Li²⁺ in a spherical cavity with a Robin wall: Temple and Lehmann bounds

In atomic units, H = −½∇² − 3/r acts in the 3D continuum region r < 4, with ∂ψ/∂r = 0.25ψ at r = 4. Enclose E, the lowest level with ℓ = 2. Levels are counted within that sector.

Bounds, including intermediate ones, are rounded outwards (lower ones down, upper ones up). Gaps and percentages come from the printed numbers.

If E < ρ ≤ E₂, the second level, then (H − E)(H − ρ) ≥ 0. That gives Temple's E ≥ ⟨H⟩ − variance/(ρ − ⟨H⟩) whenever ⟨H⟩ < ρ. A polynomial with one node whose local energy Hψ/ψ is proved to exceed 0.116 shows that E₂ does too. Rounding down, take ρ = 0.11.

Put r = 4x and write the radial function as r² f(x). On 0 < x < 1,
  Hf = [−x f″ − 6f′ − 24f]/(32x).
The measure is x⁶ dx, and f needs f′(1) = −f(1). The first three basis functions are
  f₁ = 2 − x,  Hf₁ = −(21/16)/x + 3/4
  f₂ = 3x − 2x²,  Hf₂ = −(9/16)/x − 11/8 + (3/2)x
  f₃ = 4x² − 3x³,  Hf₃ = −7/4 − (3/4)x + (9/4)x²
i, j | ⟨fᵢ, fⱼ⟩ | ⟨fᵢ, Hfⱼ⟩ | ⟨Hfᵢ, Hfⱼ⟩
1, 1 | 23/126 | −29/224 | 867/8960
1, 2 | 31/180 | −23/192 | 101/1120
2, 2 | 9/55 | −557/5040 | 757/8960
1, 3 | 16/99 | −53/480 | 43/512
2, 3 | 17/110 | −1607/15840 | 1423/17920
3, 3 | 21/143 | −733/7920 | 267/3520

Alone, f₁ has ⟨H⟩ = −261/368 ≈ −0.70924 and variance 0.02707. Subtracting 0.02707/0.8192 ≈ 0.03304 gives E ≥ −0.7423.
The 2×2 secular equation 937216ε² + 433760ε − 188595 = 0 has roots −0.73616 and 0.27335 (rounded up), so E ≤ −0.73616. Lehmann's vector, which maximizes the Temple bound, is near
  f = 2f₁ − f₂ = 4 − 5x + 2x²,
  Hf = −(33/16)/x + 23/8 − (3/2)x,
with ⟨H⟩ = −517/710 ≈ −0.7282 and variance 0.01063. Subtracting 0.01063/0.8382 ≈ 0.0127 gives E ≥ −0.7409.
The 3×3 secular equation 6164480ε³ − 9284352ε² − 8592144ε + 1221363 = 0 has roots −0.73983, 0.12635 and 2.1196 (rounded up), so E ≤ −0.73983. Lehmann's vector is near
  f = 2f₁ + f₂ − f₃ = 4 + x − 6x² + 3x³,
  Hf = −(51/16)/x + 15/8 + (9/4)x − (9/4)x²,
with ⟨H⟩ ≈ −0.71774 and variance 0.018905. Subtracting 0.018905/0.82774 ≈ 0.02284 gives E ≥ −0.7406.

More polynomials close the gap, which is given relative to Δ = E₂ − E ≈ 0.857:
functions | Ritz upper | Temple with Ritz's vector | Lehmann lower | gap/Δ | seconds
1 | −0.709 | −0.743 | −0.743 | 0.040 | 0.001
2 | −0.7361 | −0.7474 | −0.7407 | 0.0054 | 0.002
3 | −0.73983 | −0.74250 | −0.74056 | 8.5e-4 | 0.003
4 | −0.74025 | −0.74056 | −0.74048 | 2.7e-4 | 0.005
6 | −0.74028421 | −0.74028526 | −0.74028510 | 1.0e-6 | 0.006
8 | −0.74028425360 | −0.74028425456 | −0.74028425434 | 8.6e-10 | 0.01

At ρ = 0.11, raising the lower bound from −0.74056 to −0.74028425434 closes 38% of the 3-function gap.

Local-energy bounds on the same level as the outer wall moves:
outer wall's r | lower | upper
2.8 | −0.83028 | −0.83027
3.6 | −0.77554 | −0.77553
4 | −0.74029 | −0.74028
5.2 | −0.64217 | −0.64216
Enlarging the cavity from 2.8 to 3.6 raises the level, which couldn't happen with ψ = 0 on that wall.